Band minimum with Rashba spin–orbit coupling, in a hexagonal lattice with plane group p31m

A spin-½ particle in the infinite plane has H = p² + 0.3 p₁σy − 0.3 p₂σx + V, where p₁ and p₂ are the components of −i∇ along ∇x and across it (on the side of ∇y), and

V = 0.6 C₁ + 0.3 C₂ + 0.4 C₃ + 0.3 C₄
C₁ = cos x + cos y + cos(x − y)
C₂ = cos(2x − y) + cos(x − 2y) + cos(x + y)
C₃ = sin(2x − y) − sin(x − 2y) − sin(x + y)
C₄ = cos(3x − 2y) + cos(3x − y) + cos(2x − 3y) + cos(2x + y) + cos(x − 3y) + cos(x + 2y)

The coordinates are the phases bᵢ·r of the cell's reciprocal basis, so ∇² = ∂x² + ∂x∂y + ∂y², with energies in units of ħ²b₁²/2m. Reciprocal vectors G = (h, j) have integer entries, and |G|² = h² + hj + j². Bound its least energy E₁ over all Bloch vectors.

Bounds are rounded outwards (lower ones down, upper ones up), and squared distances are rounded up. Percentages come from the printed numbers.

Term by term V ≥ −(0.6×3 + 0.3×3 + 0.4×3 + 0.3×6) = −5.7, and subdividing the cell proves V ≥ v = −1.8. First bound E₀, the least energy of p² + V, whose eigenfunction is positive and so fully symmetric.

function | t = p² | mean square
f₁ = 1 | 0 | 1
f₂ = cos x + cos y + cos(x − y) | 1 | 3/2
f₃ = cos(2x − y) + cos(x − 2y) + cos(x + y) | 3 | 3/2
f₄ = sin(2x − y) − sin(x − 2y) − sin(x + y) | 3 | 3/2
f₅ = cos 2x + cos 2y + cos(2x − 2y) | 4 | 3/2
f₆ = cos(3x − 2y) + cos(3x − y) + cos(2x − 3y) + cos(2x + y) + cos(x − 3y) + cos(x + 2y) | 7 | 3
f₇ = sin(3x − 2y) + sin(3x − y) − sin(2x − 3y) − sin(2x + y) − sin(x − 3y) − sin(x + 2y) | 7 | 3
f₈ = cos 3x + cos 3y + cos(3x − 3y) | 9 | 3/2
f₉ = cos(4x − 2y) + cos(2x − 4y) + cos(2x + 2y) | 12 | 3/2
f₁₀ = cos(4x − 3y) + cos(4x − y) + cos(3x − 4y) + cos(3x + y) + cos(x − 4y) + cos(x + 3y) | 13 | 3

C₁f₁ = f₂
C₂f₁ = f₃
C₃f₁ = f₄
C₄f₁ = f₆
Vf₁ = 0.6 f₂ + 0.3 f₃ + 0.4 f₄ + 0.3 f₆
C₁f₂ = (3/2) f₁ + f₂ + f₃ + (1/2) f₅
C₂f₂ = f₂ + f₅ + (1/2) f₆
C₃f₂ = (1/2) f₇
C₄f₂ = f₃ + f₅ + (1/2) f₆ + f₈ + f₉ + (1/2) f₁₀
Vf₂ = 0.9 f₁ + 0.9 f₂ + 0.9 f₃ + 0.9 f₅ + 0.3 f₆ + 0.2 f₇ + 0.3 f₈ + 0.3 f₉ + 0.15 f₁₀

Orthogonal to f₁ and f₂, p² + V ≥ t + v ≥ 3 − 1.8 = 1.2. So E = −0.443 is a lower bound if the Schur complement of p² + V − E on f₁ and f₂ is nonnegative. Each other function lowers that by at most the product of its couplings over t + v − E, which leaves [[a, b], [b, c]], with
a = 0.443 − 0.375/1.643 − 0.27/5.643 ≥ 0.1669
c = 3.5145 − 1.215/1.643 − 1.215/2.643 − 0.39/5.643 − 0.135/7.643 − 0.135/10.643 − 0.0675/11.643 ≥ 2.21
|b| = |0.9 − 0.405/1.643 − 0.27/5.643| ≤ 0.6057
As a > 0 and ac ≥ b², E₀ ≥ −0.443. From above, f₁ + u f₂ has energy (1.8 u + 2.85 u²)/(1 + 1.5 u²), and u = −0.28 gives E₀ ≤ −0.251. More functions give −0.37334 ≤ E₀ ≤ −0.37333.

Without V the least energy is min [p² − 0.3 |p|] = −0.0225, so E₁ ≥ −1.8225. Multiplying the minimizing spinor plane wave by that eigenfunction gives E₁ ≤ E₀ − 0.0225 ≤ −0.3958. Completing squares, H = (p₁ + 0.15σy)² + (p₂ − 0.15σx)² − 0.045 + V. A gauge field, even a matrix one, can't bring the kinetic energy below that of the spinor's modulus, so this diamagnetic inequality gives E₁ ≥ E₀ − 0.045 ≥ −0.4184. Or give a share s of p² to the spin terms and the rest to V, and add the two parts' least energies. These rows include the best of s = 0.1, 0.2, …, 0.9:

s | spin part ≥ | lattice part ≥ | E₁ ≥
0.1 | −0.2250 | −0.3976 | −0.6226
0.3 | −0.0750 | −0.4601 | −0.5351
0.5 | −0.0450 | −0.5551 | −0.6001

V's symmetries, with the spin turned to match, and time reversal leave 1/12 of the zone, a triangle with corners Γ = (0, 0), M = (1/2, 0) and K = (1/3, 1/3). Keep 218 spinor waves, and use H ≥ p² − 0.3 |p| − 1.8 on the rest, with |p| ≥ |G| − max |k|, in a Schur complement at energy 0.4, to get a lower matrix. Cut the domain into cells, and let μ be the lower matrix's least eigenvalue at k, which is at most the lowest band there. For any point c, μ − |k − c|² is concave in k, so its least value at the corners bounds the whole cell. With rounded entries, eight triangles give E₁ ≥ −0.4026:

corners | μ there | c | squared distance to c | least difference
Γ, (1/8, 0), (1/12, 1/12) | −0.3837, −0.4006, −0.4011 | (0.1, 0.05) | 0.0175, 0.0019, 0.0009 | −0.4025
(1/12, 1/12), (1/6, 1/24), (1/6, 1/6) | −0.4011, −0.4000, −0.3875 | (0.12, 0.08) | 0.0013, 0.0019, 0.0138 | −0.4024
(1/8, 0), (7/48, 1/48), (1/12, 1/12) | −0.4006, −0.4011, −0.4011 | (0.11, 0.05) | 0.0020, 0.0011, 0.0010 | −0.4026
(1/8, 0), (1/4, 0), (1/6, 1/24) | −0.4006, −0.3937, −0.4000 | (0.16, 0) | 0.0013, 0.0081, 0.0021 | −0.4021
(7/48, 1/48), (1/6, 1/24), (1/12, 1/12) | −0.4011, −0.4000, −0.4011 | (0.12, 0.05) | 0.0008, 0.0019, 0.0013 | −0.4024
(1/6, 1/24), (1/4, 0), (1/6, 1/6) | −0.4000, −0.3937, −0.3875 | (0.17, 0.05) | 0.0002, 0.0049, 0.0133 | −0.4008
(1/6, 1/6), M, K | −0.3875, −0.3133, −0.3210 | (0.18, 0.18) | 0.0006, 0.0772, 0.0706 | −0.3916
(1/4, 0), M, (1/6, 1/6) | −0.3937, −0.3133, −0.3875 | (0.22, 0.06) | 0.0027, 0.0652, 0.0086 | −0.3964

Ritz's value at about (0.089, 0.089), found by the bisection below, gives E₁ ≤ −0.401111. The slack is the distance to the best upper bound, as a share of E₀ − E₁ ≈ 0.0278. Now bisect the worst cell repeatedly, each half keeping its parent's bound if that is better. Here the corner values and distances aren't rounded.

method | E₁ ≥ | slack | time
diamagnetic | −0.4184 | 62% | –
sharing, s = 0.3 | −0.5351 | 482% | –
one triangle | −0.4386 | 135% | 67 ms
eight triangles | −0.4022 | 3.9% | 0.7 s
30 triangles | −0.40133 | 0.79% | 2.8 s
120 triangles | −0.401121 | 0.036% | 10 s

So −0.401121 ≤ E₁ ≤ −0.401111. At Γ the band is at least −0.3837, so the minimum isn't there. The spin terms gain between 1.23 and 1.24 times what they do without V. At other couplings:

spin–orbit terms times | E₀ − E₁ | without V | a near-best k
0.5 | [0.0068, 0.0069] | 0.0056 | (0.05, 0.03)
1 | [0.0277, 0.0278] | 0.0225 | (0.09, 0.09)
1.5 | [0.0635, 0.0636] | 0.0506 | (0.14, 0.14)